The three lowest ¹P° levels of C⁴⁺, with all forces screened at κ = 0.03

Two electrons move in continuous space around a fixed nucleus of charge 6. In atomic units,
H = p₁²/2 + p₂²/2 − 6exp(−0.03r₁)/r₁ − 6exp(−0.03r₂)/r₂ + exp(−0.03r₁₂)/r₁₂.
The ¹P° sector has L = 1, odd parity and symmetry in the positions of 1 and 2. Its continuum starts at E∞, the screened 1s energy of C⁵⁺. Enclose its lowest levels E₁ ≤ E₂ ≤ E₃, relative to the binding energies Bₖ = E∞ − Eₖ, taking the bound on E₄ from a homotopy.

Bounds and the final ranges are rounded outwards (lower ends down, upper ends up), but Ritz values along the path to the nearest. Gaps, shortfalls and margins come from the printed numbers, unless stated otherwise.

The start. Dropping exp(−0.03r₁₂)/r₁₂ leaves H(0), two electrons in −6exp(−0.03r)/r. Counting nodes in interval arithmetic gives −17.82067277 ≤ E∞ ≤ −17.82067276. Every other orbital lies above −4.4, and twice that exceeds E∞, so below E∞ one electron stays in 1s. Screening raises a level by between 0 and 0.18:
orbital | Coulomb | screened ≥ | Coulomb + 0.18
2p | −4.500000 | −4.322232 | −4.320000
3p | −2.000000 | −1.825554 | −1.820000
4p | −1.125000 | −0.954941 | −0.945000
5p | −0.720000 | −0.555425 | −0.540000
6p | −0.500000 | −0.341856 | −0.320000
7p | −0.367347 | −0.216401 | −0.187347
8p | −0.281250 | −0.138124 | −0.101250
9p | −0.222222 | −0.087490 | −0.042222
Adding E∞, the lowest ¹P° levels of H(0) are at least −22.1430 (1s2p), −19.6463 (1s3p), −18.7757 (1s4p), −18.3761 (1s5p), −18.1626 (1s6p), −18.0371 (1s7p), −17.9588 (1s8p) and −17.9082 (1s9p).

The homotopy. H(t) = H(0) + t exp(−0.03r₁₂)/r₁₂ increases with t, so a lower bound on a level holds for all later t. Each step picks a t at which level j is still under the known bound ρ on level j + 1, and bounds level j by Temple's inequality, Eⱼ ≥ ⟨H⟩ − σ²/(ρ − ⟨H⟩), for a function of 156 terms with variance σ². It starts from H(0)'s level 7, and rounds each bound down:
t | known | ⟨H(t)⟩ | σ² | new
0.895 | E₇ ≥ −17.9588 | −17.96145 | 7.05e-6 | E₆ ≥ −17.9642
1 | E₆ ≥ −17.9642 | −18.03846 | 1.39e-5 | E₅ ≥ −18.0387
1 | E₅ ≥ −18.0387 | −18.16586 | 0.002357 | E₄ ≥ −18.1844
So the index falls from 7 to 4, and that level's Ritz value at t = 1 is −18.1843.

The lowest Ritz values along the path, in the homotopy's space of 156 terms:
t | E₁ | E₂ | E₃ | E₄ | E₅
0 | −22.1429 | −19.6462 | −18.7756 | −18.3761 | −18.1625
0.25 | −21.7703 | −19.4874 | −18.6901 | −18.3242 | −18.1288
0.5 | −21.4170 | −19.3363 | −18.6088 | −18.2750 | −18.0969
0.75 | −21.0824 | −19.1927 | −18.5315 | −18.2283 | −18.0668
1 | −20.7662 | −19.0567 | −18.4584 | −18.1843 | −18.0385

Temple and Lehmann. Take the bound on E₄ as ρ = −18.1844. No level lies between E₃ and ρ, so (H − E₃)(H + 18.1844) ≥ 0. Any ψ with ⟨H⟩ < −18.1844 and variance σ² then gives E₃ ≥ ⟨H⟩ − σ²/(−18.1844 − ⟨H⟩). Temple's bound uses the third Rayleigh–Ritz function, and Lehmann's the function that maximizes the right-hand side, among
ψ = [w₂P(Ω) + w₁P(Ω − 2)] exp(−6r₁ − 0.96r₂) + w₂P(Ω − 2) exp(−9r₁ − 9r₂) + (1 ↔ 2),
where wⱼ = xⱼ + iyⱼ, and each P(n) is any polynomial of degree n in r₁, r₂, r₁₂ (absent for n < 0). The table gives the Ritz upper bound, that function's variance, the two lower bounds, and the gap from Lehmann to Ritz.
Ω | terms | Ritz | σ² | Temple | Lehmann | gap/B₃ | seconds
1 | 4 | −1.02 | 113 | – | – | – | 0.04
2 | 12 | −18.392 | 0.0909 | −18.83 | −18.51 | 0.19 | 0.1
3 | 28 | −18.445 | 0.104 | −18.85 | −18.472 | 0.042 | 0.3
4 | 55 | −18.4571 | 0.0295 | −18.57 | −18.4618 | 0.0074 | 0.5
5 | 96 | −18.45836 | 0.00475 | −18.476 | −18.45897 | 9.6e-4 | 1
6 | 154 | −18.45844 | 8.44e-4 | −18.4616 | −18.45866 | 3.4e-4 | 3
Up to Ω = 1 the Ritz value exceeds −18.1844, so no lower bound is given. Interval arithmetic certifies −18.45866 ≤ E₃ ≤ −18.45844, and the upper bound gives the scale B₃ ≈ 0.6378.

A certificate of 10 terms:
ψ = (1 − 2.3r₂ + 1.4r₂² − 0.23r₂³) w₂ exp(−6r₁ − 0.96r₂) + (−0.0074 + 0.0033r₁₂) w₁ exp(−6r₁ − 0.96r₂) + (−0.14 − 3.9r₂ − 2.7r₁ + 1.2r₁₂) w₂ exp(−9r₁ − 9r₂) + (1 ↔ 2)
has ⟨H⟩ ≈ −18.2968 and σ² ≈ 0.0197. Subtracting 0.0197/0.1124 gives E₃ ≥ −18.473, which is 0.023 B₃ short of the upper bound. Refitting without each term in turn, with unrounded coefficients, multiplies the shortfall by 1.2, 1.4, 1.9, 2.9, 1.0, 1.0, 1.0, 1.1, 1.1, 1.0.

Uncertified moments of three trial functions for E₃, where a cusp is the mean logarithmic slope of ψ at contact:
function | Ritz, Ω = 2 | Lehmann, Ω = 2 | Ritz, Ω = 6
⟨r₁⟩ = ⟨r₂⟩ | 3.200 | 3.184 | 2.447
⟨r₁₂⟩ | 6.155 | 6.124 | 4.652
⟨1/r₁₂⟩ | 0.2022 | 0.1859 | 0.3121
cusp in r₁ (Kato's value: −6) | −6.001 | −6.000 | −6.000

Level 2. The lower bound on E₃, rounded down, now serves as ρ = −18.459, with
ψ = [w₂P(Ω) + w₁P(Ω − 2)] exp(−6r₁ − 2.2r₂) + w₂P(Ω − 2) exp(−9r₁ − 9r₂) + (1 ↔ 2).
Ω | terms | Ritz | σ² | Temple | Lehmann | gap/B₂ | seconds
1 | 4 | −18.742 | 1.629 | −24.5 | −20.9 | 1.7 | 0.04
2 | 12 | −19.033 | 0.295 | −19.55 | −19.21 | 0.14 | 0.2
3 | 28 | −19.054 | 0.0518 | −19.142 | −19.078 | 0.019 | 0.3
4 | 55 | −19.05661 | 0.00430 | −19.0639 | −19.0594 | 0.0023 | 0.6
5 | 96 | −19.056688 | 4.65e-4 | −19.05747 | −19.05701 | 2.6e-4 | 1
6 | 154 | −19.056692 | 3.41e-5 | −19.056750 | −19.056721 | 2.3e-5 | 3
At Ω = 2, by the unrounded values, Lehmann gives up about 0.0070 in ⟨H⟩ to cut σ² from 0.295 to 0.101. So −19.056721 ≤ E₂ ≤ −19.056692, and the upper bound gives the scale B₂ ≈ 1.236.

A certificate of 9 terms:
ψ = (1 − 0.57r₂ + 0.26r₁₂ − 0.085r₁r₂ + 0.085r₁r₁₂ − 0.17r₁₂² − 0.2r₂³ − 0.14r₂²r₁₂ + 0.11r₂r₁₂²) w₂ exp(−6r₁ − 2.2r₂) + (1 ↔ 2)
has ⟨H⟩ ≈ −19.0533 and σ² ≈ 0.0361. Subtracting 0.0361/0.5943 gives E₂ ≥ −19.115, which is 0.047 B₂ short of the upper bound. Refitted without each term in turn, the shortfall grows by factors of 11, 3.3, 3.0, 1.2, 1.2, 2.4, 2.4, 1.2, 1.4.

What mattered for E₂. With the space at Ω = 5 restricted in one way at a time, the unrounded bounds lie this far from the unrounded Ritz value at Ω = 6, in units of B₂:
restriction | terms | Ritz above | Lehmann below
full space | 96 | 3.0e-6 | 2.5e-4
without exp(−9r₁ − 9r₂) | 76 | 1.8e-5 | 0.0023
no r₁₂ in P | 41 | 0.0014 | 0.047
even powers of r₁₂ in P | 60 | 3.2e-4 | 0.040
P linear in r₁₂ | 68 | 3.7e-5 | 0.0087
P quadratic in r₁₂ | 84 | 4.5e-6 | 8.5e-4
only the factor w₂ | 76 | 3.5e-6 | 2.8e-4

Level 1. The lower bound on E₂, rounded down, now serves as ρ = −19.06, with
ψ = [w₂P(Ω) + w₁P(Ω − 2)] exp(−6r₁ − 4.2r₂) + w₂P(Ω − 2) exp(−9r₁ − 9r₂) + (1 ↔ 2).
Ω | terms | Ritz | σ² | Temple | Lehmann | gap/B₁ | seconds
0 | 1 | −19.254 | 18.1 | −113 | −113 | 32 | 0.03
1 | 4 | −20.534 | 3.39 | −22.9 | −21.53 | 0.34 | 0.06
2 | 12 | −20.740 | 0.907 | −21.28 | −20.802 | 0.021 | 0.2
3 | 28 | −20.7640 | 0.127 | −20.839 | −20.7692 | 0.0018 | 0.4
4 | 55 | −20.76610 | 0.0113 | −20.7728 | −20.76649 | 1.3e-4 | 0.8
5 | 96 | −20.7662369 | 8.25e-4 | −20.76673 | −20.766271 | 1.2e-5 | 2
6 | 154 | −20.7662441 | 4.98e-5 | −20.766274 | −20.7662473 | 1.1e-6 | 4
At Ω = 2, by the unrounded values, Lehmann gives up about 0.033 in ⟨H⟩ to cut σ² from 0.907 to 0.156. So −20.7662473 ≤ E₁ ≤ −20.7662441, and the upper bound gives the scale B₁ ≈ 2.946.

A certificate of 8 terms:
ψ = (r₂ + 0.069r₁₂ − 0.27r₁r₂ + 0.23r₁r₁₂ + 0.52r₂³) w₂ exp(−6r₁ − 4.2r₂) + (0.21 − 0.22r₂) w₁ exp(−6r₁ − 4.2r₂) + (0.1) w₂ exp(−9r₁ − 9r₂) + (1 ↔ 2)
has ⟨H⟩ ≈ −20.7432 and σ² ≈ 0.135. Subtracting 0.135/1.6832 gives E₁ ≥ −20.824, which is 0.020 B₁ short of the upper bound. Refitted without each term in turn, the shortfall grows by factors of 22, 1.5, 2.0, 1.7, 5.5, 8.3, 3.2, 1.8.

Where the slack in E₁ is. By quadrature, each range of the larger distance holds these shares of the Ritz function's probability and variance:
max(r₁, r₂) | probability at Ω = 5 | σ² at Ω = 2 | σ² at Ω = 5
below 0.08 | < 0.1% | 6.7% | 25.7%
0.08 to 0.3 | 1.2% | 50.7% | 27.8%
0.3 to 1 | 53.6% | 28.3% | 18.4%
1 to 3 | 45.1% | 14.3% | 24.5%
above 3 | 0.1% | < 0.1% | 3.6%

What the starting level buys:
start at t = 0 | steps in t | E₄ ≥ | margin over E₃'s upper bound, in B₃
E₄ ≥ −18.3761 | none | −18.3761 | 0.13
E₅ ≥ −18.1626 | 1 | −18.1854 | 0.43
E₆ ≥ −18.0371 | 0.98, 1 | −18.1845 | 0.43
E₇ ≥ −17.9588 | 0.895, 1, 1 | −18.1844 | 0.43
E₈ ≥ −17.9082 | 0.83, 1, 1, 1 | −18.1844 | 0.43

What follows. One unit of energy is about 27.211 eV, and the approximate values come from the lower ends. The last 2 columns show how far each lower bound falls short of the best upper one, divided by that level's scale.
k | Bₖ | ≈ Bₖ in eV | H(0) | Lehmann
1 | 2.9455713 to 2.9455746 | 80.2 | 0.47 | 1.1e-6
2 | 1.236019 to 1.236049 | 33.6 | 0.48 | 2.3e-5
3 | 0.63776 to 0.63799 | 17.4 | 0.50 | 3.4e-4
The fourth ¹P° level is bound by at most 0.37.